The three lowest ³Pᵉ levels of O⁶⁺, with all forces screened at κ = 0.3

Two electrons move in continuous space around a fixed nucleus of charge 8. In atomic units,
H = p₁²/2 + p₂²/2 − 8exp(−0.3r₁)/r₁ − 8exp(−0.3r₂)/r₂ + exp(−0.3r₁₂)/r₁₂.
The ³Pᵉ sector has L = 1, even parity and antisymmetry in the positions of 1 and 2. It has no s orbitals, so its continuum starts at E∞, the screened 2p energy of O⁷⁺. Enclose its lowest levels E₁ ≤ E₂ ≤ E₃, relative to the binding energies Bₖ = E∞ − Eₖ, taking the bound on E₄ from a homotopy.

Bounds and the final ranges are rounded outwards (lower ends down, upper ends up), but Ritz values along the path to the nearest. Gaps, shortfalls and margins come from the printed numbers, unless stated otherwise.

The start. Dropping exp(−0.3r₁₂)/r₁₂ leaves H(0), two electrons in −8exp(−0.3r)/r. Counting nodes in interval arithmetic gives −5.810593839 ≤ E∞ ≤ −5.810593838. Every other orbital with l ≥ 1 lies above −1.7, and twice that exceeds E∞, so below E∞ one electron stays in 2p. Screening raises a level by between 0 and 2.4:
orbital | Coulomb | screened ≥ | Coulomb + 2.4
2p | −8.0000 | −5.8106 | −5.6000
3p | −3.5556 | −1.6419 | −1.1556
4p | −2.0000 | −0.4147 | 0.4000
5p | −1.2800 | −0.0460 | 1.1200
There is no 6p level below −0.008.
Adding E∞, the lowest ³Pᵉ levels of H(0) are at least −11.6212 (2p²), −7.4525 (2p3p), −6.2253 (2p4p), −5.8566 (2p5p) and −5.8186 (all the rest).

The homotopy. H(t) = H(0) + t exp(−0.3r₁₂)/r₁₂ increases with t, so a lower bound on a level holds for all later t. Each step picks a t at which level j is still under the known bound ρ on level j + 1, and bounds level j by Temple's inequality, Eⱼ ≥ ⟨H⟩ − σ²/(ρ − ⟨H⟩), for a function of 87 terms with variance σ². It starts from H(0)'s level 5, and rounds each bound down:
t | known | ⟨H(t)⟩ | σ² | new
0.94 | E₅ ≥ −5.8186 | −5.82154 | 8.78e-6 | E₄ ≥ −5.8246
So the index falls from 5 to 4, and that level's Ritz value at t = 1 is −5.8200.

The lowest Ritz values along the path, in the homotopy's space of 87 terms:
t | E₁ | E₂ | E₃ | E₄
0 | −11.6212 | −7.4524 | −6.2252 | −5.8565
0.25 | −11.3657 | −7.3308 | −6.1801 | −5.8451
0.5 | −11.1150 | −7.2137 | −6.1375 | −5.8352
0.75 | −10.8691 | −7.1011 | −6.0974 | −5.8269
1 | −10.6279 | −6.9931 | −6.0598 | −5.8200

Temple and Lehmann. Take the bound on E₄ as ρ = −5.8246. No level lies between E₃ and ρ, so (H − E₃)(H + 5.8246) ≥ 0. Any ψ with ⟨H⟩ < −5.8246 and variance σ² then gives E₃ ≥ ⟨H⟩ − σ²/(−5.8246 − ⟨H⟩). Temple's bound uses the third Rayleigh–Ritz function, and Lehmann's the function that maximizes the right-hand side, among
ψ = AP(Ω) exp(−4r₁ − 1.8r₂) + AP(Ω − 2) exp(−6r₁ − 6r₂) − (1 ↔ 2),
where wⱼ = xⱼ + iyⱼ, A = w₁z₂ − z₁w₂, and each P(n) is any polynomial of degree n in r₁, r₂, r₁₂ (absent for n < 0). The table gives the Ritz upper bound, that function's variance, the two lower bounds, and the gap from Lehmann to Ritz.
Ω | terms | Ritz | σ² | Temple | Lehmann | gap/B₃ | seconds
1 | 4 | −2.12 | 20.7 | – | – | – | 0.08
2 | 11 | −5.998 | 0.130 | −6.75 | −6.37 | 1.5 | 0.2
3 | 23 | −6.045 | 0.0811 | −6.42 | −6.103 | 0.23 | 0.4
4 | 42 | −6.0578 | 0.01684 | −6.131 | −6.0636 | 0.023 | 0.8
5 | 69 | −6.05954 | 0.00324 | −6.074 | −6.06022 | 0.0027 | 2
6 | 106 | −6.059798 | 5.93e-4 | −6.0624 | −6.059893 | 3.8e-4 | 3
7 | 154 | −6.059833 | 8.93e-5 | −6.06022 | −6.059845 | 4.8e-5 | 6
Up to Ω = 1 the Ritz value exceeds −5.8246, so no lower bound is given. At Ω = 3, by the unrounded values, Lehmann gives up about 0.0079 in ⟨H⟩ to cut σ² from 0.0811 to 0.0138. Interval arithmetic certifies −6.059845 ≤ E₃ ≤ −6.059833, and the upper bound gives the scale B₃ ≈ 0.2492.

A certificate of 10 terms:
ψ = (1 − 1.88r₂ + 0.933r₂² − 0.00543r₂r₁₂ − 0.233r₂³ − 0.059r₁²r₂ + 0.0496r₂⁴ + 0.0273r₁²r₂²) A exp(−4r₁ − 1.8r₂) + (−1.03r₁r₂ + 1.51r₂r₁₂) A exp(−6r₁ − 6r₂) − (1 ↔ 2)
has ⟨H⟩ ≈ −6.0552 and σ² ≈ 0.00760. Subtracting 0.00760/0.2306 gives E₃ ≥ −6.089, which is 0.12 B₃ short of the upper bound. Refitting without each term in turn, with unrounded coefficients, multiplies the shortfall by 17, 15, 8.3, 1.1, 3.3, 3.0, 5.2, 3.0, 1.4, 2.9.

Uncertified moments of three trial functions for E₃, where a cusp is the mean logarithmic slope of ψ/A at contact:
function | Ritz, Ω = 3 | Lehmann, Ω = 3 | Ritz, Ω = 7
⟨r₁⟩ = ⟨r₂⟩ | 2.131 | 2.027 | 2.311
⟨r₁₂⟩ | 3.695 | 3.494 | 4.049
⟨1/r₁₂⟩ | 0.3490 | 0.3792 | 0.3231
cusp in r₁ (Kato's value: −4) | −3.956 | −3.996 | −3.996
cusp in r₁₂ (Kato's value: 0.25) | 0.168 | 0.180 | 0.247

Level 2. The lower bound on E₃, rounded down, now serves as ρ = −6.06, with
ψ = AP(Ω) exp(−4r₁ − 3r₂) + AP(Ω − 2) exp(−6r₁ − 6r₂) − (1 ↔ 2).
Ω | terms | Ritz | σ² | Temple | Lehmann | gap/B₂ | seconds
1 | 4 | −6.65 | 1.62 | −9.4 | −9.2 | 2.2 | 0.09
2 | 11 | −6.965 | 0.299 | −7.30 | −7.038 | 0.062 | 0.2
3 | 23 | −6.9906 | 0.0370 | −7.031 | −6.9957 | 0.0043 | 0.5
4 | 42 | −6.99293 | 0.00316 | −6.9964 | −6.99327 | 2.9e-4 | 0.9
5 | 69 | −6.993069 | 2.35e-4 | −6.99333 | −6.993095 | 2.2e-5 | 2
6 | 106 | −6.9930778 | 1.48e-5 | −6.993094 | −6.9930799 | 1.8e-6 | 3
At Ω = 2, by the unrounded values, Lehmann gives up about 0.021 in ⟨H⟩ to cut σ² from 0.299 to 0.0823. So −6.9930799 ≤ E₂ ≤ −6.9930778, and the upper bound gives the scale B₂ ≈ 1.182.

A certificate of 9 terms:
ψ = (r₂ − 0.144r₁ − 1.35r₂² − 0.024r₂r₁₂ + 0.484r₂³ − 0.164r₂⁴) A exp(−4r₁ − 3r₂) + (0.462 + 1.06r₂ + 0.926r₂r₁₂) A exp(−6r₁ − 6r₂) − (1 ↔ 2)
has ⟨H⟩ ≈ −6.9910 and σ² ≈ 0.01765. Subtracting 0.01765/0.931 gives E₂ ≥ −7.010, which is 0.014 B₂ short of the upper bound. Refitted without each term in turn, the shortfall grows by factors of 19, 4.4, 13, 1.3, 3.1, 3.4, 17, 3.3, 3.9.

What mattered for E₂. With the space at Ω = 5 restricted in one way at a time, the unrounded bounds lie this far from the unrounded Ritz value at Ω = 6, in units of B₂:
restriction | terms | Ritz above | Lehmann below
full space | 69 | 6.6e-6 | 1.4e-5
without exp(−6r₁ − 6r₂) | 56 | 2.8e-5 | 9.0e-5
no r₁₂ in P | 27 | 0.0021 | 0.034
even powers of r₁₂ in P | 42 | 1.7e-4 | 0.012
P linear in r₁₂ | 46 | 3.5e-5 | 0.0011
P quadratic in r₁₂ | 58 | 7.4e-6 | 6.5e-5

Level 1. The lower bound on E₂, rounded down, now serves as ρ = −7, with
ψ = AP(Ω) exp(−4r₁ − 4r₂) + AP(Ω − 2) exp(−8.8r₁ − 8.8r₂) − (1 ↔ 2).
Ω | terms | Ritz | σ² | Temple | Lehmann | gap/B₁ | seconds
0 | 1 | −10.569 | 0.512 | −10.72 | −10.72 | 0.031 | 0.04
1 | 3 | −10.623 | 0.0908 | −10.649 | −10.636 | 0.0027 | 0.09
2 | 8 | −10.627785 | 0.00358 | −10.62878 | −10.62852 | 1.5e-4 | 0.2
3 | 16 | −10.627844 | 6.79e-4 | −10.62804 | −10.62798 | 2.8e-5 | 0.5
5 | 47 | −10.62785505 | 2.17e-5 | −10.6278611 | −10.6278589 | 8.0e-7 | 2
So −10.6278589 ≤ E₁ ≤ −10.62785505, and the upper bound gives the scale B₁ ≈ 4.817.

A certificate of 8 terms:
ψ = (1 + 0.19r₁₂ + 0.34r₂² − 0.13r₁r₂ + 0.22r₂r₁₂ − 0.12r₁₂² − 0.11r₂²r₁₂ + 0.027r₁₂³) A exp(−4r₁ − 4r₂) − (1 ↔ 2)
has ⟨H⟩ ≈ −10.627074 and σ² ≈ 0.004085. Subtracting 0.004085/3.627074 gives E₁ ≥ −10.62821, which is 7.4e-5 B₁ short of the upper bound. Refitted without each term in turn, the shortfall grows by factors of 1300, 17, 23, 5.6, 3.6, 5.4, 2.0, 2.2.

Where the slack in E₁ is. By quadrature, each range of the larger distance holds these shares of the Ritz function's probability and variance:
max(r₁, r₂) | probability at Ω = 3 | σ² at Ω = 2 | σ² at Ω = 3
below 0.2 | < 0.1% | 5.5% | 1.4%
0.2 to 0.5 | 10.5% | 35.2% | 40.6%
0.5 to 1 | 64.2% | 33.5% | 44.0%
1 to 2 | 25.1% | 24.6% | 12.0%
above 2 | 0.2% | 1.2% | 2.0%

What the starting level buys:
start at t = 0 | steps in t | E₄ ≥ | margin over E₃'s upper bound, in B₃
E₄ ≥ −5.8566 | none | −5.8566 | 0.82
E₅ ≥ −5.8186 | 0.94 | −5.8246 | 0.94

What follows. One unit of energy is about 27.211 eV, and the approximate values come from the lower ends. The last 2 columns show how far each lower bound falls short of the best upper one, divided by that level's scale.
k | Bₖ | ≈ Bₖ in eV | H(0) | Lehmann
1 | 4.81726121 to 4.81726507 | 131 | 0.21 | 8.0e-7
2 | 1.1824839 to 1.1824861 | 32.2 | 0.39 | 1.8e-6
3 | 0.249239 to 0.249252 | 6.78 | 0.66 | 4.8e-5
The fourth ³Pᵉ level is bound by at most 0.015.